Lowest level of a quantum-well structure with 200 meV barriers

In this cross-section the outer rectangles reach to infinity. The inner columns are 4, 3 and 8 nm wide, and the inner rows, from the top, 3 and 4 nm high.

  1    2   [3]   4    5
 [6]  [7]  [8]  [9]  10
 11  [12] [13] [14] [15]
 16   17   18   19   20

Brackets mark the well material, with V = 0 and effective mass m = 0.2. Elsewhere V = 200 meV and m = 0.22. Bound the lowest level E of −∇·c∇ + V in the plane, where c = (38.1/m) meV·nm², and its binding energy below the continuum of the quantum wells. Then bound the probabilities of some well-occupied rectangles.

Bounds, including those on the binding energy and probabilities, are rounded outwards (lower ones down, upper ones up). Gaps, binding energies and the probabilities' ranges come from the printed bounds.

In meV and nm, c = 190.5 in the well and 173.2 outside. Motion along any one column or row costs at least that line's one-dimensional lowest level ε.

line | well widths | ε ≥
column 1, 6, 11, 16 | 3 nm | 70.4
column 2, 7, 12, 17 | 7 nm | 22.8
column 3, 8, 13, 18 | unbounded | 0
column 4, 9, 14, 19 | 7 nm | 22.8
column 5, 10, 15, 20 | 4 nm | 50.1
row 1, 2, 3, 4, 5 | 3 nm | 70.4
row 6, 7, 8, 9, 10 | unbounded | 0
row 11, 12, 13, 14, 15 | unbounded | 0
row 16, 17, 18, 19, 20 | no well | 200

The outermost lines put the continuum's edge between 50.1046 and 50.1047. With ε as the potential along the other axis, and the smaller c throughout, the adiabatic bound is E ≥ 19.2 by columns and 18.5 by rows. Hard walls around a 15×7 nm rectangle give E ≤ 190.5×274π²/11025 ≤ 46.8, already a bound state.

Hersch's method gives each shared border its own number p, and adds p∫ψ² over that border to the energy on one side and −p∫ψ² on the other, which changes nothing in total. Each rectangle then separates into intervals with these Robin coefficients at their ends (c∂ψ/∂n + pψ = 0), and E is at least the lowest rectangle's level. The table gives each interval's two coefficients and its ground state, with rounded constants and coordinates measured within the rectangle, and adds up the exact levels, each rounded down.

rectangle | x ends: ground state | y ends: ground state | level ≥
1 | (open, −23): exp(0.133x) | (−172, open): exp(−0.993y) | 200 − 3.1 − 170.9 = 26.0
2 | (23, −109): cosh(0.635x + 0.21) | (−134, open): exp(−0.774y) | 200 − 69.8 − 103.7 = 26.5
3 | (109, 78): cos(0.508x − 0.84) | (−66, open): exp(−0.346y) | 49.1 − 22.9 = 26.2
4 | (−78, 56): cosh(0.451(8−x) + 0.90) | (−155, open): exp(−0.895y) | 200 − 35.2 − 138.8 = 26.0
5 | (−56, open): exp(−0.323x) | (−164, open): exp(−0.947y) | 200 − 18.2 − 155.4 = 26.4
6 | (open, −78): exp(0.409x) | (78, 172): sin(0.553(3−y) + 0.55) | −32.0 + 58.2 = 26.2
7 | (78, −30): sinh(0.0334x + 0.082) | (2, 134): sin(0.371(3−y) + 0.49) | −0.3 + 26.2 = 25.9
8 | (30, 6): cos(0.238x − 0.58) | (−2, 66): cos(0.283y + 0.037) | 10.8 + 15.2 = 26.0
9 | (−6, 129): sin(0.143(8−x) + 0.21) | (−10, 155): sin(0.340(3−y) + 0.40) | 3.9 + 22.0 = 25.9
10 | (−129, open): exp(−0.745x) | (−116, 164): sinh(0.666(3−y) + 0.87) | 200 − 96.1 − 76.8 = 27.1
11 | (open, −155): exp(0.895x) | (93, −78): sinh(0.448y + 1.2) | 200 − 138.8 − 34.8 = 26.4
12 | (155, −21): sin(0.208x + 0.25) | (177, −2): sin(0.305y + 0.32) | 8.2 + 17.7 = 25.9
13 | (21, 1): cos(0.187x − 0.53) | (176, 2): sin(0.318y + 0.33) | 6.6 + 19.2 = 25.8
14 | (−1, 61): sin(0.140(8−x) + 0.41) | (175, 10): sin(0.342y + 0.36) | 3.7 + 22.2 = 25.9
15 | (−61, open): exp(−0.320x) | (168, 116): sin(0.489y + 0.51) | −19.6 + 45.6 = 26.0
16 | (open, −146): exp(0.843x) | (open, −93): exp(0.537y) | 200 − 123.1 − 50.0 = 26.9
17 | (146, −20): sin(0.205x + 0.24) | (open, −177): exp(1.02y) | 200 + 7.2 − 181.0 = 26.2
18 | (20, 0): cos(0.186(3−x)) | (open, −176): exp(1.02y) | 200 + 5.9 − 178.9 = 27.0
19 | (0, 41): cos(0.133x) | (open, −175): exp(1.01y) | 200 + 3.0 − 176.9 = 26.1
20 | (−41, open): exp(−0.237x) | (open, −168): exp(0.970y) | 200 − 9.8 − 163.0 = 27.2

Hence E ≥ 25.8, set by rectangle 13. Subdividing tightens this. Each row below uses the optimal p on its grid for the lower bound, and Rayleigh–Ritz with piecewise biquadratic functions for the upper one. Those end in exponential tails.

parts per inner side | per open side | numbers p | lower | upper | gap/binding | time
1 | 1 | 31 | 26.02 | 27.52 | 6.4% | 8 ms
2 | 2 | 142 | 26.33 | 26.66 | 1.4% | 30 ms
4 | 4 | 604 | 26.478 | 26.566 | 0.37% | 70 ms
8 | 8 | 2488 | 26.528 | 26.550 | 0.093% | 0.3 s
16 | 17 | 10676 | 26.5425 | 26.5477 | 0.022% | 2.0 s

It binds by 23.5569 to 23.5622 meV (the table divides by the first), where the adiabatic bound allows 31.0 and the certificate 24.4.

Add a potential ±v where the ground state has probability P. As a trial state it gives E(±v) ≤ E ± vP, so with E ≤ 26.5477, Hersch's lower bounds on E(+v) and E(−v) confine P.

place | v | E(+v) ≥ | E(−v) ≥ | proved range of P | best trial state
14 | 1 | 26.8168 | 26.2303 | 26.9% to 31.8% | 29.3%
9 | 2 | 26.9105 | 26.1278 | 18.1% to 21.0% | 19.6%
13 | 2 | 26.8403 | 26.2045 | 14.6% to 17.2% | 15.9%
8 | 2 | 26.7887 | 26.2587 | 12.0% to 14.5% | 13.2%
the barrier | 5 | 26.6769 | 26.3753 | 2.5% to 3.5% | 3.0%